Four spin-½ electrons on Haldane's sphere at 2l = 9 with gate-screened repulsion in the n = 1 level, total spin 0

N = 4 spin-½ electrons share the 10 orbitals of one Landau level on a sphere, a finite shell with l = 9/2. That is the value 2l = 3 N − 3 of Laughlin's ν = 1/3 state. With n_m the number of pairs of angular momentum 2l − m (spin triplets for odd m, singlets otherwise), and Haldane's pseudopotentials V_m as coefficients,
H = 0.6944 n₀ + 0.4631 n₁ + 0.5562 n₂ + 0.3688 n₃ + 0.3048 n₄ + 0.2695 n₅ + 0.2476 n₆ + 0.2337 n₇ + 0.2254 n₈ + 0.2215 n₉.
These are the rounded values for 1/r − 1/√(r² + 100) (in units of e²/εℓ) in the n = 1 Landau level, with r the chord in magnetic lengths ℓ and radius √(7/2). There is no neutralizing background. Bound the lowest energy E with total spin S = 0.

Bounds are rounded outwards (lower ones down, upper ones up), and the certificate's constant down. Gaps come from the printed numbers.

The 10 numbers n_m ≥ 0 sum to 6, of which S(S + 1)/2 + 3N(N − 2)/8 = 3 are triplets. Spread evenly over the pair states they give 2.588, the mean energy of all 825 states with S = S_z = 0. The best S = 0 vector in 145 occupation states (40 ms) gives E ≤ 1.945. Gaps to the upper bound are given as shares of the 0.643 gained below that mean.

Minimizing ⟨H⟩ over mean n_m, under conditions that every state obeys, bounds E from below. The rank-k density multipole has the square G_k = 4 + 2 Σ R_k(m) n_m ≥ 0, where the 6j symbol in R_k(m) = 10(−1)^m{9/2 9/2 9−m; 9/2 9/2 k} makes it a polynomial in x = (9 − m)(10 − m)/49.5 − 1: R₁ = x, R₂ = (99 x² + 2 x − 33)/64. The spin density gives G′_k = 12 + 2 (Σ_triplet − 3 Σ_singlet) R_k n_m ≥ 0.
With G₁ alone, the minimum 1.901 has n₁ = 12/13, n₄ = 3 and n₅ = 27/13, where R₁ ≈ 0.455, −0.394, −0.596 and G₁ = 0.
Each row gives the bound, and the multipole that its minimum violates most (relative to its constant term), both from unrounded n_m.
conditions | E ≥ | gap | worst multipole | time
G_k, k ≤ 1 | 1.901 | 6.8% | all ≥ 0 | <1 ms
all G_k, G′_k | 1.901 | 6.8% | all ≥ 0 | 2 ms
Onsager's choice, subtracting the potential's own multipole expansion, gives 1.339 (gap 94%).

A rounded certificate for the full linear program subtracts
0.092 G₁ + 0.002 (triplets − 3)
from H, leaving the constant −0.3620 and pair energies ≥ 0.3771. So E ≥ 6·0.3771 − 0.3620 ≥ 1.900. The best trial state's excess of 0.045 over that sits, by unrounded values, in n₆ (41%), n₈ (37%) and n₉ (17%), with the other 5% in smaller terms. The unrounded certificate, which isn't printed, proves the stronger 1.901.

For cubic O, O†O + OO† has no three-body part, so it constrains the n_m too. Its positivity for O = a†a†a† (T1: 22 blocks up to 3×3, 20 ms) leaves the bound as it is. Adding O = a†a†a (T2: 27 blocks up to 10×10, 0.1 s) gives 1.911 (gap 5.3%). In all, 1.911 ≤ E ≤ 1.945, with the lower bound from the run with T2, whose own certificate isn't printed.

The mean n_m at each optimum, and the structure factor from all the unrounded n_m (uncertified):
m | x | spread evenly | linear program | + T1, T2 | best trial
0 | 0.82 | 1.04 | 0 | 0.00 | 0.00
1 | 0.45 | 1.13 | 0.92 | 1.16 | 1.98
2 | 0.13 | 0.82 | 0 | 0.00 | 0.0004
3 | −0.15 | 0.87 | 0 | 0.00 | 0.06
4 | −0.39 | 0.60 | 3.00 | 2.49 | 0.56
5 | −0.60 | 0.60 | 2.08 | 1.84 | 0.65
6 | −0.76 | 0.38 | 0 | 0.19 | 1.79
7 | −0.88 | 0.33 | 0 | 0.00 | 0.03
8 | −0.96 | 0.16 | 0 | 0.32 | 0.65
9 | −1.00 | 0.07 | 0 | 0.00 | 0.28
G_k/4 for k = 1, …, 9, linear program: 0, 0.50, 1.87, 0.35, 0.32, 1.54, 1.38, 0.90, 0.93.
+ T1, T2: 0.00, 0.72, 1.54, 0.40, 0.37, 1.46, 1.29, 0.87, 1.09.
Best trial: 0.00, 1.47, 0.47, 0.41, 0.80, 1.07, 0.69, 1.35, 1.35.

The same conditions, spin by spin:
S | E ≥ | E ≤
0 | 1.911 | 1.945
1 | 1.912 | 1.949
2 | 1.923 | 1.931
No spin is excluded for the ground state. A Zeeman term −B S_z forces S = 2 when B > 0.019.